Rydberg blockade on a king's graph with vacancies (39 atoms), at detuning Δ = 2

39 atoms sit on a square grid of spacing 1 (dots are empty):
  1  2  3  .  4  5  6
  7  .  8  9 10 11 12
 13 14 15 16  .  .  .
 17 18 19  . 20 21 22
 23 24 25 26 27 28 29
 30  .  . 31 32 33 34
 35 36  . 37  . 38 39
A radius of 1.6 blockades 94 pairs. No such pair may be doubly excited. In units of half the Rabi frequency, H = −Σ σˣᵢ − Δk on the allowed configurations, where k counts excited atoms and Δ = 2. Bound the lowest energy E₀.

Bounds, including those on Hψ/ψ, ⟨k⟩ and the cliques' levels, are rounded outwards (lower ones down, upper ones up). Widths come from the printed bounds.

Keeping the blockade only inside the cliques {1,2,7}, {3}, {4,10}, {5,6,11,12}, {8,9,15,16}, {13,14,17}, {18,19,24,25}, {20,26,27}, {21,22,28,29}, {23}, {30,35,36}, {31,32,37}, {33,34,38,39} enlarges the space, which can only lower the energy. Each clique is then a superatom whose drive grows as √size, with lowest level −(2 + √(4 + 4×4))/2 > −3.237, −(2 + √(4 + 4×3))/2 = −3, −(2 + √(4 + 4×2))/2 > −2.733 and −(2 + √(4 + 4×1))/2 > −2.415, so E₀ ≥ −5×3.237 − 5×3 − 2.733 − 2×2.415 = −38.748. Keeping it inside the larger parts {1…19} and {20…39}, with 1361 and 2613 states, certified diagonalization gives E₀ ≥ −16.292 − 18.531 = −34.823.

Off-diagonal elements are ≤ 0, so E₀ ≥ min Hψ/ψ for any ψ > 0 (Barta). The N(k) configurations with k excitations leave at most F(k) atoms free to be excited. Take ψ = 1ᵏ. Then Hψ/ψ (last column) is lowest for an excited set that leaves the most free:
k | N | F | −k − 2k − F ≥
0 | 1 | 39 | −39
1 | 39 | 36 | −39
2 | 647 | 33 | −39
3 | 6006 | 30 | −39
4 | 34,547 | 27 | −39
5 | 128,870 | 24 | −39
6 | 317,201 | 21 | −39
7 | 514,555 | 18 | −39
8 | 541,341 | 16 | −40
9 | 358,715 | 12 | −39
10 | 143,550 | 10 | −40
11 | 32,518 | 6 | −39
12 | 3688 | 4 | −40
13 | 152 | 0 | −39
So this ψ gives E₀ ≥ −40.00. From above, ψ = 1.6ᵏ weights the rows by N×2.56ᵏ, mostly k = 6 (1.4%), k = 7 (5.9%), k = 8 (16.0%), k = 9 (27.2%), k = 10 (27.8%), k = 11 (16.1%) and k = 12 (4.7%). The unrounded weights give ⟨k⟩ ≥ 9.429, so E₀ ≤ −(2 + 2/1.6)⟨k⟩ ≤ −30.64.

Now let ψ be any function of k. Barta gives E₀ ≥ −39.48 if every ratio r(k) = ψ(k+1)/ψ(k) has F(k)r(k) ≤ 39.48 − 2k − k/r(k−1). Rounding each down:
  r(0) = 39.48/39 → 1.0123
  r(1) = (39.48 − 2 − 1/1.0123)/36 → 1.0136
  r(2) = (39.48 − 4 − 2/1.0136)/33 → 1.0153
  r(3) = (39.48 − 6 − 3/1.0153)/30 → 1.0175
  r(4) = (39.48 − 8 − 4/1.0175)/27 → 1.0203
  r(5) = (39.48 − 10 − 5/1.0203)/24 → 1.0241
  r(6) = (39.48 − 12 − 6/1.0241)/21 → 1.0295
  r(7) = (39.48 − 14 − 7/1.0295)/18 → 1.0378
  r(8) = (39.48 − 16 − 8/1.0378)/16 → 0.9857
  r(9) = (39.48 − 18 − 9/0.9857)/12 → 1.0291
  r(10) = (39.48 − 20 − 10/1.0291)/10 → 0.9762
  r(11) = (39.48 − 22 − 11/0.9762)/6 → 1.0353
  r(12) = (39.48 − 24 − 12/1.0353)/4 → 0.9722
and finally 39.48 − 26 − 13/0.9722 ≈ 0.11 ≥ 0. This is a tridiagonal eigenproblem with squared off-diagonals (k+1)F(k) = 39, 72, 99, 120, 135, 144, 147, 144, 144, 120, 110, 72, 52. Rayleigh's upper bound replaces F(k) by its mean (k+1)N(k+1)/N(k), giving 39, 66.4, 83.5, 92.0, 93.3, 88.6, 79.5, 67.3, 53.7, 40.0, 27.4, 16.3, 6.97.

Barta's and Rayleigh's bounds, each optimized separately, with parameters counted after symmetry and widths relative to the 4.82 that driving provably gains below −26:
  ψ(k), from the two tridiagonal eigenvalues (13 parameters): [−39.48, −30.82], 180%
The larger parts do better from below, and narrow that to [−34.823, −30.82], 83%.

Elsewhere ψ(k) gives [−8.40, −7.66] at Δ = −4, [−22.64, −17.60] at Δ = 0 and [−262.51, −260.34] at Δ = 20. For large Δ the ends approach −13Δ − 52/Δ and −13Δ − 6.97/Δ.